Closed-form bounds for a C₂₃H₁₇ radical with four hexagons in the Hubbard model

The molecule is C₂₃H₁₇, with the SMILES [CH](c1ccccc1)c1cccc2cccc(-c3ccccc3)c12. Its 23 carbons, numbered in that order, have one π orbital each, and the 26 bonds are 1–2–…–7, 8–9–…–22, 1–8, 2–7, 8–23, 12–23, 16–23 and 17–22. The Hamiltonian is H = −t Σ hᵢⱼ + U Σ nᵢ↑nᵢ↓, where hᵢⱼ = Σσ (c†ᵢσ cⱼσ + h.c.) hops along a bond. Here t = 1 and U = 6, so energies are in units of t.

We bracket E₀, the lowest energy of this finite lattice model with 23 π electrons, from the bond graph and its spectrum. Working figures are rounded, while bounds come from interval arithmetic.

Bounds are rounded outwards (lower ones down, upper ones up), and working figures to the nearest. Gaps and percentages come from the printed bounds.

The graph is bipartite, with the 12 atoms 1, 3, 5, 7, 9, 11, 13, 15, 17, 19, 21 and 23 on one sublattice and 11 on the other, so by Lieb's theorem the ground state has spin 1/2. Its adjacency matrix A has one zero eigenvalue, and the others are ±x, where y = x² solves y¹¹ − 26y¹⁰ + 290y⁹ − … − 428 = 0. So x = 2.4621, 2.1559, 2.0439, 1.6945, 1.5153, 1.2650, 1 (four times) and 0.5870. Dropping the repulsion gives E₀ ≥ −2Σx ≥ −31.448.

At half filling the repulsion equals 3Σ(nᵢ − 1)². Shared equally among each atom's bonds, it leaves 26 dimers, whose lowest states are singlets at w/2 − √(w²/4 + 4), with w the mean of 6/degree over the two ends.

degrees | bonds | w | energy ≥
2 and 2 | 12 | 3 | −1.0000
2 and 3 | 10 | 5/2 | −1.1085
3 and 3 | 4 | 2 | −1.2361

These add up to −28.0294. Give each atom all of its repulsion and half of each hop. Its d neighbours act as one orbital with hopping √d/2, so that star's lowest energy is 1.5 − √(2.25 + d). With 17 of degree 2 and six of degree 3, E₀ ≥ −17×0.5616 − 6×0.7913 = −14.2950.

Langer and Mattis's bound splits H − 34.5 by spin, into two copies of Tσ + 1.5Σsᵢ(nᵢσ − ½), where Tσ is one spin's hopping and sᵢ = 2nᵢ,−σ − 1 = ±1 is conserved. With s the diagonal matrix of those signs, each is at least −½tr√(A² + 2.25 − 1.5(As + sA)). Changing sign on one sublattice reverses only the last term, so by concavity it can be dropped:
E₀ ≥ 34.5 − tr√(A² + 2.25) ≈ 34.5 − 2(2.8830 + 2.6264 + 2.5353 + 2.2630 + 2.1322 + 1.9622 + 4×1.8028 + 1.6108) − 1.5 = −13.4482, and the certified bound is E₀ ≥ −13.449.

For upper bounds, let the two spins fill the negative levels of −A with opposite staggered potentials ±Δ. At Δ = 2.6, with ω = √(x² + Δ²), each eigenvalue ±x contributes −x²/ω to the hopping energy and Δ/ω to the total staggered moment.

x | eigenvalues | ω | x²/ω | Δ/ω
2.4621 | 2 | 3.5808 | 1.6929 | 0.7261
2.1559 | 2 | 3.3776 | 1.3761 | 0.7698
2.0439 | 2 | 3.3072 | 1.2632 | 0.7862
1.6945 | 2 | 3.1034 | 0.9252 | 0.8378
1.5153 | 2 | 3.0093 | 0.7630 | 0.8640
1.2650 | 2 | 2.8914 | 0.5534 | 0.8992
1.0000 | 8 | 2.7857 | 0.3590 | 0.9333
0.5870 | 2 | 2.6654 | 0.1293 | 0.9755
0.0000 | 1 | 2.6000 | 0.0000 | 1.0000

The hopping energy is −16.2782, and the moment per atom is m = 0.87755. Each atom's double occupancy is (1 − mᵢ²)/4, and uneven moments only lower the total, so this spin-density wave's repulsion is at most 34.5(1 − m²) ≈ 7.9318, and E₀ ≤ −8.346. A self-consistent unrestricted determinant reaches −8.361, with |n↑ − n↓| = 0.90 (1), 0.89 (3, 4, 5, 6, 7, 9, 10, 11, 13, 14, 15, 18, 19, 20, 21, 22), 0.85 (16, 23) and 0.84 (2, 8, 12, 17) on the atoms in brackets.

A product of singlets puts the six-electron ground state on the hexagons {2, 3, 4, 5, 6, 7}, {8, 9, 10, 11, 12, 23} and {17, 18, 19, 20, 21, 22} (at most −2.6485 each) and the two-electron one on 13–14 and 15–16 (3 − √13 = −0.6056 each), and leaves one electron on atom 1. The other six bonds average to zero, so E₀ ≤ −9.156.

With the product of singlets, −13.449 ≤ E₀ ≤ −9.156, a gap of 47% of that state's binding energy from separate atoms. Redoing the closed-form constructions at other U gives:

U | E₀ ≥ | ≤ spin-density wave | ≤ product of singlets | gap to the best of these
0.5 | −28.840 | −28.578 | −25.356 | 0.92%
1 | −26.508 | −25.714 | −22.926 | 3.1%
2 | −22.592 | −20.047 | −18.700 | 13%
4 | −17.044 | −12.011 | −12.662 | 35%
8 | −10.997 | −6.360 | −7.088 | 55%
16 | −6.171 | −3.231 | −3.673 | 68%